Lattice gas on the tetragonal hyperhoneycomb net, with V₁, V₁′, V₂ and V₂″

The infinite tetragonal hyperhoneycomb net has sites (0,1,−1), (0,0,0), (0,0,2), (1,0,3), repeated with periods (2,0,0), (0,2,0) and (1,1,6), with metric R² = 3x² + 3y² + z². Each site has an occupation n = 0 or 1, and H = Σ V nᵢnⱼ, counting each pair once, with couplings labelled by symmetry class.

class | R² | example | pairs per site
1 | 4 | (0,1,−1) to (0,0,0), Δz = ±1 | 1
1′ | 4 | (0,0,0) to (0,0,2), Δz = ±2 | 1/2
2 | 12 | (0,0,0) to (1,0,3), Δz = ±3 | 2
2″ | 12 | (0,0,0) to (2,0,0) | 1

Bound the least energy per site E₀ at each density θ from 0 to 1/2, for (V₁, V₁′, V₂, V₂″) = (−5, 2, 4, 4), (−8, 3, 1, 2) and (3, 3, 1, 1).

With spatial averages θ = ⟨n⟩ and P = ⟨nᵢnⱼ⟩, the energy per site is E = V₁P₁ + (1/2)V₁′P₁′ + 2V₂P₂ + V₂″P₂″. An inequality that holds in every state of a small cluster can be averaged over all the cluster's symmetry images. That makes it a linear constraint on these moments in any configuration, periodic or not. Below, a, b, c, … are the values on a cluster's sites, in order, and brackets give the classes of their pairs. Coexisting domains of two structures attain the chord between their points (θ, E). Kanamori's method proves a chord to be E₀ by writing E minus the chord as a sum of nonnegative terms.

For (−5, 2, 4, 4), E = −5P₁ + P₁′ + 8P₂ + 4P₂″. A search of periodic cells suggests these structures, with moments (θ, P₁, P₁′, P₂, P₂″):
I: the empty lattice; (0, 0, 0, 0, 0); E = 0
II: particles only where 2x + z ≡ 0, 7 mod 8 (8-site cell, space group C2/m); (1/4, 1/4, 0, 0, 0); E = −5/4
III: particles only at (0,0,0), (0,2,2), (2,2,2), (1,2,3), (3,2,3), (1,0,5), with periods (1,1,6), (4,0,0), (0,4,0) (16-site cell, space group P-1); (3/8, 5/16, 0, 1/16, 0); E = −17/16
IV: particles only where 2x + z ≡ 1, 2 mod 4 (4-site cell, space group Imma); (1/2, 1/2, 0, 0, 1/2); E = −1/2

On the pair a (0,1,−1), b (0,0,0) [in class 1], L₁ = ⟨a(1−b)⟩ = θ − P₁ ≥ 0.
Chord I–II is exact, as E + 5θ = 5L₁ + P₁′ + 8P₂ + 4P₂″ ≥ 0.
On the triangle a (0,1,−1), b (0,0,0), c (0,0,2) [ab in class 1; bc in 1′; ac in 2], the integer N = b+c−a has ⟨N⟩ = θ and ⟨N²⟩ = 3θ − 2P₁ + 2P₁′ − 2P₂, so N(N−1) ≥ 0 gives L₂ = θ − P₁ + P₁′ − P₂ ≥ 0.
On (0,1,−1), (0,0,0), (0,2,2) [ab in 1; ac in 2; bc in a further class 3, with R² = 16], (a−b+c)(a−b+c−1) ≥ 0 gives θ − P₁ + P₂ − P₃ ≥ 0. On the tetrahedron a (0,0,0), b (2,0,0), c (1,0,3), d (1,2,3) [ac, bc in 2; ab, cd in 2″; ad, bd in a further class 5, with R² = 24], N = a+b+c+d has ⟨N⟩ = 4θ and ⟨N²⟩ = 4θ + 4P₂ + 4P₂″ + 4P₅, so (N−1)(N−2) ≥ 0 gives 1 − 4θ + 2P₂ + 2P₂″ + 2P₅ ≥ 0. On a (0,0,0), b (0,2,0), c (0,0,2), d (−1,0,3), e (1,0,3) [cd, ce in 1; ac in 1′; ad, ae in 2; ab, de in a further class 2′, with R² = 12; bc in 3; bd, be in 5], N = a−b−c+d+e has ⟨N⟩ = θ and ⟨N²⟩ = 5θ − 4P₁ − 2P₁′ + 4P₂ + 2P₃ − 4P₅, so N(N−1) ≥ 0 gives 2θ − 2P₁ − P₁′ + 2P₂ + P₃ − 2P₅ ≥ 0. Adding these three cancels P₃ and P₅ and leaves L₃ = 1 − θ − 3P₁ − P₁′ + 5P₂ + 2P₂″ ≥ 0.
Chord II–III is exact, as E − ((3/2)θ − 13/8) = (1/8)L₂ + (13/8)L₃ + (5/2)P₁′ + (3/4)P₂″ ≥ 0.
On (0,0,0), (2,0,0), (1,0,3) [ac, bc in 2; ab in 2″], (a+b+c−1)(a+b+c−2) ≥ 0 gives L₄ = 1 − 3θ + 2P₂ + P₂″ ≥ 0.
Chord III–IV is exact, as E − ((9/2)θ − 11/4) = (5/4)L₂ + (5/4)L₃ + (3/2)L₄ + P₁′ ≥ 0.

So at chemical potential μ the ground state has θ = 1/4 for −5 < μ < 3/2 and θ = 3/8 for 3/2 < μ < 9/2. A linear program at fixed θ also bounds E₀, starting from the range that the one-site moment leaves each term alone (Fréchet's inequalities). The table gives its bound at the θ of II, III and IV as larger clusters are admitted, and the worst gap there, relative to the 5/2 by which IV beats a random arrangement with the same θ, which has E = 2.

θ | 1/4 | 3/8 | 1/2 | gap
each term alone (Fréchet) | −5/4 | −15/8 | −5/2 | 80%
plus L on ≤ 3 sites | −5/4 | −11/8 | −1/2 | 13%
plus L on ≤ 5 sites | −5/4 | −17/16 | −1/2 | 0

For (−8, 3, 1, 2), E = −8P₁ + (3/2)P₁′ + 2P₂ + 2P₂″. The candidates are:
I: θ = 0, E = 0
II: θ = 1/4, E = −2
V: particles only at (0,1,−1), (0,0,0), (0,2,0), (0,0,2), (2,0,2), (1,0,3), (3,0,3), (1,0,5), with periods (1,1,6), (4,0,0), (0,4,0) (16-site cell, space group C2/c); (1/2, 1/2, 1/4, 1/4, 0); E = −25/8

Chord I–II is exact, as E + 8θ = 8L₁ + (3/2)P₁′ + 2P₂ + 2P₂″ ≥ 0.
Chord II–V is exact, as E − (−(9/2)θ − 7/8) = 3L₁ + (19/8)L₂ + (7/8)L₃ + (1/4)P₂″ ≥ 0.
So θ = 1/4 for −8 < μ < −9/2. At θ = 1/2 the linear program's bound, with Fréchet's inequalities always kept, drops from −25/8 to −7/2 without L₂. No other single L matters there.

For (3, 3, 1, 1), E = 3P₁ + (3/2)P₁′ + 2P₂ + P₂″. The candidates are:
I: θ = 0, E = 0
VI: particles only where 3x − 3y + 2z ≡ 0, 10 mod 12 (8-site cell, space group C222₁); (1/4, 0, 0, 0, 0); E = 0
VII: particles only at (1,1,−6), (3,1,−4), (1,3,−4), (2,1,−1), (2,3,−1), (0,0,0), (0,2,0), (1,0,3), (3,2,3), (3,0,5), (1,2,5), (1,1,8), (3,1,8), (0,3,9), (2,3,9), (0,0,12), with periods (4,0,0), (0,4,0), (1,1,18) (48-site cell, space group P-1); (1/3, 0, 0, 1/12, 0); E = 1/6
VIII: particles only where 4x + 2y + 5z ≡ 0, 1, 2, 5, 7, 14, 16, 19 mod 20 (20-site cell, space group I4₁/a); (2/5, 0, 0, 1/5, 0); E = 2/5
IX: particles only at (2,1,−1), (0,0,0), (0,2,0), (0,0,2), (2,0,2), (1,2,3), (3,2,3), (3,0,5), with periods (1,1,6), (4,0,0), (0,4,0) (16-site cell, space group C2/c); (1/2, 0, 1/4, 1/4, 0); E = 7/8

Chord I–VI is exact, as E = 3P₁ + (3/2)P₁′ + 2P₂ + P₂″ ≥ 0.
On a (0,−1,−3), b (0,1,−3), c (0,−1,−1), d (0,1,−1), e (0,−2,0), f (−2,0,0), g (0,0,0), k (2,0,0), l (0,2,0), m (0,−2,2), o (−2,0,2), p (0,0,2), r (2,0,2), s (0,2,2), t (−1,0,3), u (1,0,3), v (−1,0,5), w (1,0,5), add these lines, whose means follow the arrows:
  e + l + o + r − (f + k + m + s) − 2(a + b + c + d + t + u + v + w) − 4(g + p) → −24θ
  4(cg + dg + pt + pu) + ce + dl + ot + ru → 20P₁
  6gp + ac + bd + em + fo + kr + ls + tv + uw → 14P₁′
  3(cp + dp + gt + gu) + 2(ag + bg + pv + pw) + cm + ds + ft + ku → 24P₂
  2(ab + vw) + fg + gk + mp + ps → 8P₂″
  2(cd + tu) − (eg + gl + op + pr) → 0, in class 2′
  ad + bc + tw + uv − (ep + go + gr + lp) → 0, in class 3
  af + ak + bf + bk + mv + mw + sv + sw − (co + cr + do + dr + et + eu + lt + lu) → 0, in class 5
Over 2¹⁸ states the least sum is −6, so L₅ = 3 − 12θ + 10P₁ + 7P₁′ + 12P₂ + 4P₂″ ≥ 0.
Chord VI–VII is exact, as E − (2θ − 1/2) = (1/6)L₅ + (4/3)P₁ + (1/3)P₁′ + (1/3)P₂″ ≥ 0.
On a (0,−1,−1), b (0,1,−1), c (2,1,−1), d (0,0,0), e (0,0,2), f (1,0,3), add:
  −(a + b + f) − 2(d + e) → −7θ
  2ef + ad + bd → 4P₁
  2de → 2P₁′
  2df + ae + be → 4P₂
  bc → P₂″
  af − cf → 0, in a further class 4, with R² = 22
Over 2⁶ states the least sum is −2, so L₆ = 2 − 7θ + 4P₁ + 2P₁′ + 4P₂ + P₂″ ≥ 0.
Chord VII–VIII is exact, as E − ((7/2)θ − 1) = (1/2)L₆ + P₁ + (1/2)P₁′ + (1/2)P₂″ ≥ 0.
On the sites of L₂, (a+b+c−1)(a+b+c−2) ≥ 0 gives L₇ = 1 − 3θ + P₁ + P₁′ + P₂ ≥ 0.
Chord VIII–IX is exact, as E − ((19/4)θ − 3/2) = (1/4)L₆ + L₇ + P₁ + (3/4)P₂″ ≥ 0.
So θ = 1/4 for 0 < μ < 2, θ = 1/3 for 2 < μ < 7/2 and θ = 2/5 for 7/2 < μ < 19/4. At θ = 1/2 the linear program's bound drops from 7/8 to 3/4 without L₇. No other single L matters there.

The searches whose results were kept took 1 s.